Anticommutation bounds for the Kitaev model in a field on a trivalent cage of 1 triangle, 2 quadrilaterals, 5 pentagons and 1 hexagon

With Pauli matrices X, Y, Z on 14 sites, H is the sum of
XᵢXⱼ on i–j = 1–6, 2–3, 4–5, 7–13, 8–14, 9–10, 11–12
YᵢYⱼ on i–j = 1–3, 2–9, 4–10, 5–6, 7–8, 11–14, 12–13
2ZᵢZⱼ on i–j = 1–2, 3–4, 5–12, 6–7, 8–9, 10–11, 13–14
−2Zᵢ on every site
Bound its lowest eigenvalue E₀.

Bounds, including those on the stars' eigenvalues, are rounded outwards (lower ones down, upper ones up). Percentages come from the printed bounds.

The 35 terms alone give E₀ ≥ −14×1 − 21×2 = −56. If strings P anticommute in pairs, (Σ cP)² = Σ c². Split H into such groups, and add up their minima:
  X₁X₆ + Y₅Y₆ + 2Z₆Z₇ ≥ −√6
  X₂X₃ + Y₁Y₃ − 2Z₃ ≥ −√6
  X₄X₅ + Y₄Y₁₀ − 2Z₄ ≥ −√6
  X₇X₁₃ + Y₁₂Y₁₃ − 2Z₁₃ ≥ −√6
  X₈X₁₄ + Y₇Y₈ + 2Z₈Z₉ ≥ −√6
  X₉X₁₀ + Y₂Y₉ − 2Z₉ ≥ −√6
  X₁₁X₁₂ + Y₁₁Y₁₄ + 2Z₁₀Z₁₁ ≥ −√6
  the 14 terms left, one by one, ≥ −28
So E₀ ≥ −7×√6 − 14×2 ≥ −45.147.

Halving some terms between two groups does better:
  0.5X₁X₆ + 0.5Y₁Y₃ − 2Z₁ ≥ −√4.5
  0.5X₁X₆ + 0.5Y₅Y₆ − 2Z₆ ≥ −√4.5
  0.5X₂X₃ + 0.5Y₁Y₃ − 2Z₃ ≥ −√4.5
  0.5X₂X₃ + 0.5Y₂Y₉ + 2Z₁Z₂ ≥ −√4.5
  0.5X₄X₅ + 0.5Y₄Y₁₀ + 2Z₃Z₄ ≥ −√4.5
  0.5X₄X₅ + 0.5Y₅Y₆ − 2Z₅ ≥ −√4.5
  0.5X₇X₁₃ + 0.5Y₇Y₈ + 2Z₆Z₇ ≥ −√4.5
  0.5X₇X₁₃ + 0.5Y₁₂Y₁₃ − 2Z₁₃ ≥ −√4.5
  0.5X₈X₁₄ + 0.5Y₇Y₈ + 2Z₈Z₉ ≥ −√4.5
  0.5X₈X₁₄ + 0.5Y₁₁Y₁₄ − 2Z₁₄ ≥ −√4.5
  0.5X₉X₁₀ + 0.5Y₂Y₉ − 2Z₉ ≥ −√4.5
  0.5X₉X₁₀ + 0.5Y₄Y₁₀ + 2Z₁₀Z₁₁ ≥ −√4.5
  0.5X₁₁X₁₂ + 0.5Y₁₁Y₁₄ − 2Z₁₁ ≥ −√4.5
  0.5X₁₁X₁₂ + 0.5Y₁₂Y₁₃ − 2Z₁₂ ≥ −√4.5
  the 7 terms left, one by one, ≥ −14
So E₀ ≥ −14×√4.5 − 7×2 ≥ −43.699.

Or split H into stars, each with the field on a site and half of each of its bonds. Their lowest eigenvalues are at least −3.083 for {1…14}, so E₀ ≥ −43.162.

From above, take a stabilizer state with Z₂ = Z₄ = Z₇ = Z₉ = Z₁₀ = Z₁₁ = Z₁₂ = Z₁₃ = +1 and X₈X₁₄ = Y₁Y₃ = Y₅Y₆ = −1. Then Z₁₀Z₁₁ = Z₁₀·Z₁₁ = +1 (frustrated). The other 23 terms average 0, as each anticommutes with one of these (X₁X₆ with Y₁Y₃, X₂X₃ with Z₂, X₄X₅ with Z₄, X₇X₁₃ with Z₇, X₉X₁₀ with Z₉, X₁₁X₁₂ with Z₁₁, Y₂Y₉ with Z₂, Y₄Y₁₀ with Z₄, …). So E₀ ≤ −8×2 − 3×1 + 2 = −17.

A Lanczos vector on 16,384 states certifies E₀ ≤ −20.41287. Relative to that upper bound, the groups are 114% off, the stars 111% and the stabilizer state 17%. A moment bound minimizes ⟨H⟩ requiring only ⟨O†O⟩ ≥ 0, for O in the span of 1 and:
  the 42 single Paulis (191 moments after symmetry): E₀ ≥ −31.240, 53% off
  the 35 terms, knowing only which anticommute (Lovász): E₀ ≥ −43.151, 111% off
  the terms, with their true products (539 moments, 0.1 s): E₀ ≥ −22.202, 8.8% off
  + all strings on a site or bond (3226 moments, 8 s): E₀ ≥ −21.142, 3.6% off
  + products of touching terms (4822 moments, 25 s): E₀ ≥ −20.842, 2.1% off

Uncertified means of each type of term:
term | Lovász | last relaxation | a ground state
XX | −0.162 | −0.519 | −0.495
YY | −0.162 | −0.518 | −0.496
ZZ | −0.973 | −0.004 | 0.180
Z | 0.973 | 0.483 | 0.571